Casimir bounds for a Heisenberg magnet on a graph of seven sites and twelve bonds

Site i has spin sᵢ and spin vector Sᵢ (ħ = 1). Enclose the lowest eigenvalue E₀ of
  (a) H = 5S₁·S₂ + 4S₁·S₃ + 4S₂·S₄ + 4S₂·S₅ + 5S₃·S₄ + 5S₃·S₅ + 4S₃·S₆ + 4S₃·S₇ + 2S₄·S₅ + 4S₄·S₇ + 4S₅·S₆ + 4S₆·S₇, with all spins 3/2
  (b) H = S₁·S₂ + S₁·S₃ + S₂·S₄ + S₂·S₅ + S₃·S₄ + S₃·S₅ + S₃·S₆ + S₃·S₇ + S₄·S₅ + S₄·S₇ + S₅·S₆ + S₆·S₇, with spin 1 on sites 1, 2, 6 and 7; 1/2 on sites 3, 4 and 5

(a) Giving each term its own lowest eigenvalue, E₀ ≥ −735/4. Larger blocks can do better, and the addition of angular momenta solves some of them.

If the spins of two groups of sites add up to p ≥ q, the scalar product of their spin vectors is at least −q(p + 1). Allowing stars (a site with some of its neighbours), write H as the sum of the left sides in
  2S₁·S₂ ≥ −2·(3/2)·(5/2) = −15/2
  S₁·(S₂ + S₃) ≥ −(3/2)·4 = −6
  2S₂·(S₁ + S₄ + S₅) ≥ −2·(3/2)·(11/2) = −33/2
  3S₃·(S₁ + S₄ + S₅ + S₆ + S₇) ≥ −3·(3/2)·(17/2) = −153/4
  2S₄·(S₂ + S₃ + S₇) ≥ −33/2
  2S₅·(S₂ + S₃ + S₄ + S₆) ≥ −2·(3/2)·7 = −21
  S₆·(S₅ + S₇) ≥ −6
  S₆·(S₃ + S₅ + S₇) ≥ −(3/2)·(11/2) = −33/4
  S₇·(S₄ + S₆) ≥ −6
  S₇·(S₃ + S₄ + S₆) ≥ −33/4
The shared terms add up: 2 + 1 + 2 = 5 for S₁·S₂; 1 + 3 = 4 for S₁·S₃; 2 + 2 = 4 for S₂·S₄, S₂·S₅; 3 + 2 = 5 for S₃·S₄, S₃·S₅; 3 + 1 = 4 for S₃·S₆, S₃·S₇; 2 + 1 + 1 = 4 for S₄·S₇, S₅·S₆; 1 + 1 + 1 + 1 = 4 for S₆·S₇. So E₀ ≥ −537/4 = −134.25.

Over all pairs of a group with total spin S, Σ Sᵢ·Sⱼ = [S(S+1) − Σ sᵢ(sᵢ+1)]/2. Allowing fully connected groups, write H as the sum of the left sides in
  4S₆·S₇ ≥ −4·(3/2)·(5/2) = −15
  3S₁·(S₂ + S₃) ≥ −3·(3/2)·4 = −18
  2S₂·(S₁ + S₄ + S₅) ≥ −33/2
  S₃·(S₁ + S₄ + S₅) ≥ −33/4
  2[S₂·S₄ + S₂·S₅ + S₄·S₅] ≥ 2(3/4 − 3·(15/4))/2 = −21/2
  4[S₃·S₄ + S₃·S₇ + S₄·S₇] ≥ 4(3/4 − 3·(15/4))/2 = −21
  4[S₃·S₅ + S₃·S₆ + S₅·S₆] ≥ −21
Here 3 + 2 = 5 for S₁·S₂; 3 + 1 = 4 for S₁·S₃; 2 + 2 = 4 for S₂·S₄, S₂·S₅; 1 + 4 = 5 for S₃·S₄, S₃·S₅. So E₀ ≥ −441/4 = −110.25. Allowing bipartite blocks (two groups with every bond between them) gains nothing.

For an upper bound, take the state with
  S₁ + S₄ + S₅ (spin 9/2) and S₂ + S₃ (spin 3) coupled to spin 3/2 up, with scalar product −33/2 and ⟨S₁ᶻ⟩ = ⟨S₄ᶻ⟩ = ⟨S₅ᶻ⟩ = 11/10, ⟨S₂ᶻ⟩ = ⟨S₃ᶻ⟩ = −9/10
  the singlet S₆·S₇ = −15/4
In a group of sites at its largest spin p, Sᵢ acts as sᵢ/p times the group's spin, and an inner bond gives sᵢsⱼ. The moments follow from a rule: if spins p and q are coupled to total spin S with Sᶻ = S, the first has the mean z component [S(S+1) + p(p+1) − q(q+1)]/(2S + 2). A bond between separate factors of the state gives ⟨Sᵢᶻ⟩⟨Sⱼᶻ⟩. This gives ⟨H⟩ = 5·(−11/4) + 4·(−11/4) + 4·(−11/4) + 4·(−11/4) + 5·(−11/4) + 5·(−11/4) + 2·(9/4) + 4·(−15/4) = −339/4 = −84.75.

Hence −110.25 ≤ E₀ ≤ −84.75, a gap of 30% of the trial energy's depth below the spectrum's mean (at 0). Numerically (uncertified) E₀ ≈ −91.6032, so the lower bound has 73% of the slack.

(b) Term by term, E₀ ≥ −53/4.

Allowing stars, write H as the sum of the left sides in
  (1/2)S₁·(S₂ + S₃) ≥ −(1/2)·1·(5/2) = −5/4
  (1/2)S₂·(S₁ + S₄ + S₅) ≥ −(1/2)·1·3 = −3/2
  (1/2)S₃·(S₁ + S₄ + S₅ + S₆ + S₇) ≥ −(1/2)·(1/2)·5 = −5/4
  (1/2)S₄·(S₂ + S₃ + S₅ + S₇) ≥ −(1/2)·(1/2)·4 = −1
  (1/2)S₅·(S₂ + S₃ + S₄ + S₆) ≥ −1
  (1/2)S₆·(S₃ + S₅ + S₇) ≥ −3/2
  (1/2)S₇·(S₃ + S₄ + S₆) ≥ −3/2
Here 1/2 + 1/2 = 1 for S₁·S₂, S₁·S₃, S₂·S₄, S₂·S₅, S₃·S₄, S₃·S₅, S₃·S₆, S₃·S₇, S₄·S₅, S₄·S₇, S₅·S₆, S₆·S₇. So E₀ ≥ −9.

Allowing fully connected groups, write H as the sum of the left sides in
  S₁·(S₂ + S₃) ≥ −1·(5/2) = −5/2
  S₄·(S₂ + S₃ + S₇) ≥ −(1/2)·(7/2) = −7/4
  S₅·(S₂ + S₃ + S₄ + S₆) ≥ −(1/2)·4 = −2
  S₃·S₆ + S₃·S₇ + S₆·S₇ ≥ (3/4 − 3/4 − 2·2)/2 = −2
So E₀ ≥ −33/4 = −8.25. Allowing bipartite blocks gains nothing.

For an upper bound, take the state with
  S₁ and S₂ + S₃ (spin 3/2) coupled to spin 1/2 up, with scalar product −5/2 and ⟨S₁ᶻ⟩ = −1/3, ⟨S₂ᶻ⟩ = 5/9, ⟨S₃ᶻ⟩ = 5/18
  S₅ + S₇ (spin 3/2) and S₄ + S₆ (spin 3/2) coupled to spin 0, with scalar product −15/4
This gives ⟨H⟩ = −5/3 − 5/6 − 5/12 − 5/6 − 5/6 − 5/3 = −25/4 = −6.25.

Hence −8.25 ≤ E₀ ≤ −6.25, a gap of 32% of the trial energy's depth below the spectrum's mean (at 0). Numerically E₀ ≈ −6.6786, so the lower bound has 79% of the slack.